Exactly solvable pieces for the spin-1 Heisenberg model on the doubly decorated square lattice, J = (1, 1)

Spins 1 sit on the infinite square lattice with two extra sites in a row on every bond. Its 2D cell has five sites (A, B1 to B4), and B2(−1,0) is B2 shifted by (−1,0) cells. Each cell's six bonds form two symmetry classes:
class 1, J₁ = 1: A–B1, A–B2, A–B3, A–B4 (making four-arm stars)
class 2, J₂ = 1: B1–B2(−1,0), B3–B4(0,−1) (making dimers)
H = Σ J Sᵢ·Sⱼ counts each bond once, with ħ = 1. Bound the ground-state energy per site, e.

Decimal bounds are rounded outwards (lower ones down, upper ones up). Gaps and percentages come from the printed numbers.

Let cₖ be the mean of ⟨S·S⟩ over class k. The classes have 4/5 and 2/5 bonds per site, so e = (4/5)c₁ + (2/5)c₂. An operator inequality on a small piece, averaged over its symmetry copies, constrains c₁ and c₂ in any state. Minimizing e under such constraints gives a lower bound. A piece's sites are numbered as listed, and a sum of spins shares its letter with its quantum number.

Single bonds allow −2 ≤ c₁, c₂ ≤ 1, so e ≥ −12/5, with the optimum c = (−2, −2).

Stars.
(a) On the two-arm star {B1, A, B2(−1,0)}, K = S₂+S₃ and T = S₁+K give S₁·K = (1/2)T(T+1) − (1/2)K(K+1) − 1, with minimum −3 at (K, T) = (2, 1) (next −2 at (1, 0), then −1 at (1, 1) and (2, 2)). Its bonds 1–2 (class 1) and 1–3 (class 2) give c₁ + c₂ ≥ −3, which the last optimum's −4 violates.
(b) On the four-arm star {A, B1, B2, B3, B4}, K = S₂+S₃+S₄+S₅ and T = S₁+K give S₁·K = (1/2)T(T+1) − (1/2)K(K+1) − 1, with minimum −5 at (K, T) = (4, 3) (next −4 at (3, 2), then −3 at (2, 1)). Its four bonds of class 1 give 4c₁ ≥ −5, which the last optimum's −8 violates.
By (a) and (b), e = (2/5)(c₁ + c₂) + (1/10)(4c₁) ≥ −6/5 − 1/2 = −17/10, now at c = (−5/4, −7/4).

Trial states give upper bounds.
Put B1, B2, B3 and B4 down and A up, reversing with each step along the first or second axis. Then 4 of 4 and 2 of 2 bonds are antiparallel, so c = (−1, −1) and e ≤ −6/5 = −1.2.
On each antiparallel bond, with i up and j down, now apply exp(−2iθ SˣᵢSʸⱼ), and write s = sin θ, u = cos θ. These gates commute, and a partner of spin S shortens a site's mean spin by u^(2S). Summing 2S over a site's partners gives m = 8 (A) and 4 (B1, B2, B3, B4). With g = uᵐ⁻¹, a gated bond's ⟨S·S⟩ is multiplied by gᵢgⱼ + s(gᵢ + gⱼ):
  c₁ = −u¹⁰ − su³ − su⁷
  c₂ = −u⁶ − 2su³
At s = 0.2, c ≈ (−1.17687, −1.26098) and e ≤ −1.4458.

Each row keeps the pieces above it, except in the last column. Gaps run from the exact fractions above to the −1.4458 of the gated state, relative to its magnitude.
pieces added | inequalities kept for these pieces (the strongest for each left side) | e ≥ | gap | e ≥ from these and single bonds
single bonds | 4 | −2.4000 | 66% | −2.4000
stars | 2 | −1.7000 | 18% | −1.7000

So −1.7000 ≤ e ≤ −1.4458. The gated state leaves slack 0.5622 in (a) and 0.2925 in (b). Multiplied by 2/5 and 1/10, that is 88% and 12% of the gap of 0.2542. With e ≤ −1.4458, the inequalities above force −1.250 ≤ c₁ ≤ −0.807; c₂ ≤ −1.114. Separable pairs have c₂ ≥ −1, so there are entangled bonds in class 2.